A particle in a wavy disc with the harmonics 2 and 5

A hard wall follows (ρ cos t, ρ sin t), with ρ = 1 − 0.1 cos 2t + 0.1 cos 5t. Bound the lowest eigenvalue λ of the continuum −∇² inside.

Bounds, including those on the sums u and v, are rounded outwards (lower ones down, upper ones up). Percentages come from the printed bounds.

The area is 1.01π, so Faber–Krahn gives λ ≥ 5.725. In polar coordinates, these two sums solve −∇²ψ = k²ψ exactly, for k = 2.41 and 2.56:

u = J₀(2.41r) − 0.01 J₁(2.41r) cos θ − 0.29 J₂(2.41r) cos 2θ + 0.17 J₃(2.41r) cos 3θ − 0.27 J₄(2.41r) cos 4θ + 8.2 J₅(2.41r) cos 5θ − 2.5 J₆(2.41r) cos 6θ + 54 J₇(2.41r) cos 7θ
v = J₀(2.56r) + 0.02 J₁(2.56r) cos θ − 0.31 J₂(2.56r) cos 2θ + 0.19 J₃(2.56r) cos 3θ + 0.01 J₄(2.56r) cos 4θ + 5.9 J₅(2.56r) cos 5θ − 0.71 J₆(2.56r) cos 6θ + 35 J₇(2.56r) cos 7θ

Along the part of the wall that symmetry doesn't repeat, with each term rounded to four decimals and left out if that gives zero:

t | r | u on the wall | v on the wall
0° | 1.000 | −0.0027 − 0.0052 − 0.1254 + 0.0340 − 0.0176 + 0.1357 − 0.0086 + 0.0329 = 0.0431 | −0.0778 + 0.0096 − 0.1408 + 0.0433 + 0.0008 + 0.1279 − 0.0034 + 0.0318 = −0.0086
15° | 0.939 | 0.0753 − 0.0053 − 0.1023 + 0.0209 − 0.0071 + 0.0264 − 0.0056 = 0.0023 | 0.0001 + 0.0100 − 0.1159 + 0.0267 + 0.0003 + 0.0250 − 0.0054 = −0.0592
30° | 0.863 | 0.1775 − 0.0049 − 0.0537 + 0.0053 − 0.0601 + 0.0038 − 0.0107 = 0.0572 | 0.1046 + 0.0096 − 0.0615 − 0.0002 − 0.0571 + 0.0015 − 0.0104 = −0.0135
45° | 0.929 | 0.0885 − 0.0039 − 0.0203 + 0.0137 − 0.0688 + 0.0143 = 0.0235 | 0.0135 + 0.0074 − 0.0261 − 0.0006 − 0.0651 + 0.0138 = −0.0571
60° | 1.100 | −0.1204 − 0.0023 + 0.0674 − 0.0416 + 0.0121 + 0.1036 − 0.0146 + 0.0308 = 0.0350 | −0.1915 + 0.0040 + 0.0742 − 0.0524 − 0.0005 + 0.0970 − 0.0058 + 0.0296 = −0.0454
75° | 1.183 | −0.2057 − 0.0010 + 0.1208 − 0.0339 − 0.0152 + 0.2747 − 0.0958 = 0.0439 | −0.2697 + 0.0017 + 0.1306 − 0.0422 + 0.0007 + 0.2553 − 0.0916 = −0.0152
90° | 1.100 | −0.1204 + 0.1348 − 0.0242 + 0.0146 = 0.0048 | −0.1915 + 0.1484 + 0.0011 + 0.0058 = −0.0362
105° | 0.990 | 0.0099 + 0.0014 + 0.1077 + 0.0235 − 0.0085 − 0.1253 + 0.0297 = 0.0384 | −0.0653 − 0.0025 + 0.1210 + 0.0300 + 0.0004 − 0.1181 + 0.0287 = −0.0058
120° | 1.000 | −0.0027 + 0.0026 + 0.0627 + 0.0340 + 0.0088 − 0.0678 − 0.0086 − 0.0165 = 0.0125 | −0.0778 − 0.0048 + 0.0704 + 0.0433 − 0.0004 − 0.0639 − 0.0034 − 0.0159 = −0.0525
135° | 1.071 | −0.0875 + 0.0034 + 0.0278 + 0.0221 + 0.1301 − 0.0365 = 0.0594 | −0.1603 − 0.0061 + 0.0352 − 0.0010 + 0.1220 − 0.0352 = −0.0454
150° | 1.037 | −0.0475 + 0.0043 − 0.0646 + 0.0099 + 0.1380 + 0.0105 + 0.0361 = 0.0867 | −0.1217 − 0.0079 − 0.0721 − 0.0004 + 0.1297 + 0.0042 + 0.0348 = −0.0334
165° | 0.888 | 0.1446 + 0.0054 − 0.0961 − 0.0183 − 0.0058 − 0.0204 + 0.0038 = 0.0132 | 0.0707 − 0.0105 − 0.1098 − 0.0235 + 0.0003 − 0.0194 + 0.0037 = −0.0885
180° | 0.800 | 0.2656 + 0.0058 − 0.0976 − 0.0200 − 0.0080 − 0.0486 − 0.0024 − 0.0074 = 0.0874 | 0.1963 − 0.0115 − 0.1127 − 0.0260 + 0.0004 − 0.0464 − 0.0010 − 0.0072 = −0.0081

A fine grid with a bound on the second derivative proves u ≥ 0.0022 and v ≤ −0.0053 on the whole wall. As v(0) = 1, a nodal domain of v lies inside, so λ ≤ 2.56² = 6.5536. If u were negative somewhere inside, that nodal domain would have the level 2.41², and so by Faber–Krahn an area of at least 0.9957π. For r ≤ 0.15, |Jₘ(x)| ≤ (x/2)ᵐ/m! gives u ≥ J₀(0.3615) − 0.007 > 0. The remaining area 0.9875π is too small. So u is positive, and by Barta λ ≥ 2.41² = 5.8081. Linear programs for the coefficients, which must leave a margin for the gaps in the grid, give:

highest order | lower | upper | gap/upper | time
0 | 4.12 | 9.04 | 54% | 0.1 s
1 | 4.31 | 8.32 | 48% | 0.3 s
2 | 4.83 | 7.27 | 34% | 0.4 s
4 | 4.83 | 7.26 | 33% | 0.5 s
7 | 5.84 | 6.48 | 9.9% | 0.7 s
11 | 5.96 | 6.36 | 6.3% | 1.0 s
17 | 6.08 | 6.23 | 2.4% | 1.3 s

The best lower bound, 6.08, beats Faber–Krahn by 6.2%.